Sharing out the kinetic energy in Li₂H₃⁸⁺ as a piece of the face-centred cubic lattice

Nuclei 1–5, of charges 1, 3, 3, 1, 1, are fixed at (0,1,0), (1,0,0), (1,2,0), (2,0,1) and (2,2,1), in units of 0.6/√2. An electron in ℝ³, at distances r₁, …, r₅ from them, has H = −½Δ − 1/r₁ − 3/r₂ − 3/r₃ − 1/r₄ − 1/r₅ in atomic units. How well do fragments of fewer than 5 nuclei bound its ground energy E from below?

Bounds are rounded outwards (lower ones down, upper ones up). Gaps, and the percentages of them closed, come from the printed bounds.

The point group Cs makes the sites within {2,3} and {4,5} equivalent. The distances are
site | to 1 | to 2 | to 3 | to 4 | to 5
1 | 0 | 0.6 | 0.6 | 1.04 | 1.04
2 | 0.6 | 0 | 0.849 | 0.6 | 1.04
4 | 1.04 | 0.6 | 1.04 | 0 | 0.849

If H is an average of Hamiltonians with charges on fewer sites, E is at least the average of their ground energies, since H's ground state is a trial state for each of these fragments. If each fragment's weight is shared among its images under Cs, it's enough to match the total charges 1 on {1}, 6 on {2,3} and 2 on {4,5}. Single atoms do best with charge 9 each and the weights 1/9, 2/3 and 2/9, which gives E ≥ −40.5. For more sites, a search with linear programs picks weights, and charges in steps of 0.5. Pairs are certified in spheroidal coordinates, larger fragments by Birman–Schwinger.

With nearest-neighbour pairs:
−½Δ − 3/r₁ − 6/r₂ (sites 0.6 apart) ≥ −23.16, weight 1/3
−½Δ − 6/r₂ − 3/r₄ (sites 0.6 apart) ≥ −23.16, weight 2/3
The charges add up: (1/3)(3) = 1 on {1}; (1/3)(6) + (2/3)(6) = 6 on {2,3}; (2/3)(3) = 2 on {4,5}. So E ≥ −(1/3)(23.16) − (2/3)(23.16) ≥ −23.16.

With all pairs:
−½Δ − 4.5/r₁ − 4.5/r₄ (sites 1.04 apart) ≥ −15.07, weight 2/9
−½Δ − 4.5/r₂ − 4.5/r₃ (sites 0.849 apart) ≥ −16.47, weight 5/9
−½Δ − 4.5/r₂ − 4.5/r₅ (sites 1.04 apart) ≥ −15.07, weight 2/9
The charges add up: (2/9)(4.5) = 1 on {1}; (5/9)(9) + (2/9)(4.5) = 6 on {2,3}; (2/9)(4.5) + (2/9)(4.5) = 2 on {4,5}. So E ≥ −(2/9)(15.07) − (5/9)(16.47) − (2/9)(15.07) ≥ −15.85.

With triples:
−½Δ − 2/r₁ − 3/r₂ − 3/r₃ (sites 0.6, 0.6, 0.849 apart) ≥ −12.87, weight 1/7
−½Δ − 2/r₁ − 3.5/r₂ − 3.5/r₃ ≥ −15.19, weight 1/7
−½Δ − 3/r₁ − 3/r₂ − 4/r₅ (sites 0.6, 1.04, 1.04 apart) ≥ −14.95, weight 1/7
−½Δ − 3/r₂ − 3.5/r₃ − 2.5/r₄ (sites 0.849, 0.6, 1.04 apart) ≥ −13.71, weight 4/7
The charges add up: (1/7)(2) + (1/7)(2) + (1/7)(3) = 1 on {1}; (1/7)(6) + (1/7)(7) + (1/7)(3) + (4/7)(6.5) = 6 on {2,3}; (1/7)(4) + (4/7)(2.5) = 2 on {4,5}. So E ≥ −(1/7)(12.87) − (1/7)(15.19) − (1/7)(14.95) − (4/7)(13.71) ≥ −13.98.

With quadruples:
−½Δ − 1/r₁ − 2.5/r₂ − 3/r₃ − 2/r₄ (sites 0.6, 0.6, 1.04, 0.849, 0.6, 1.04 apart) ≥ −12.36, weight 1/2
−½Δ − 1/r₁ − 3/r₂ − 3.5/r₃ − 2/r₄ ≥ −14.63, weight 1/2
The charges add up: (1/2)(1) + (1/2)(1) = 1 on {1}; (1/2)(5.5) + (1/2)(6.5) = 6 on {2,3}; (1/2)(2) + (1/2)(2) = 2 on {4,5}. So E ≥ −(1/2)(12.36) − (1/2)(14.63) ≥ −13.50.

All 5 nuclei together, with 11 Sturmian shells each, give −13.389 ≤ E ≤ −13.358 in 3.0 s. Gaps are measured from −13.358.
fragments | site sets tried | lower | gap/(−E) | previous gap closed | added time
atoms | 3 | −40.5 | 203% | – | –
nearest-neighbour pairs | 2 | −23.16 | 73% | 64% | 0.4 s
all pairs | 6 | −15.85 | 19% | 75% | 0.4 s
triples | 6 | −13.98 | 4.7% | 75% | 19 s
quadruples | 3 | −13.50 | 1.1% | 77% | 31 s
About 12% of the last gap is slack in the fragments' own floors, judging by uncertified energies.

By weight, the chosen pairs are 0.934 apart, against 0.826 over all 10 pairs. Searching again without one pair and its equivalents takes −15.85 to −21.64 for {2,3}, −16.50 for {1,4} and −16.16 for {2,5}. The pair bound lets each fragment choose its own state, with these uncertified moments:
state | ⟨−½Δ⟩ | ⟨1/r⟩ at 1 | ⟨1/r⟩ at 2,3 | ⟨1/r⟩ at 4,5
{1,4}, charges 4.5, 4.5 | 8.87 | 2.66 | – | 2.66
{2,3}, charges 4.5, 4.5 | 8.93 | – | 2.82 | –
{2,5}, charges 4.5, 4.5 | 8.87 | – | 2.66 | 2.66
all 5 | 5.0 | 1.88 | 2.28 | 1.38
On average they pay 8.90 of kinetic energy for 24.8 of attraction, where the real state pays 5.0 for 18.4.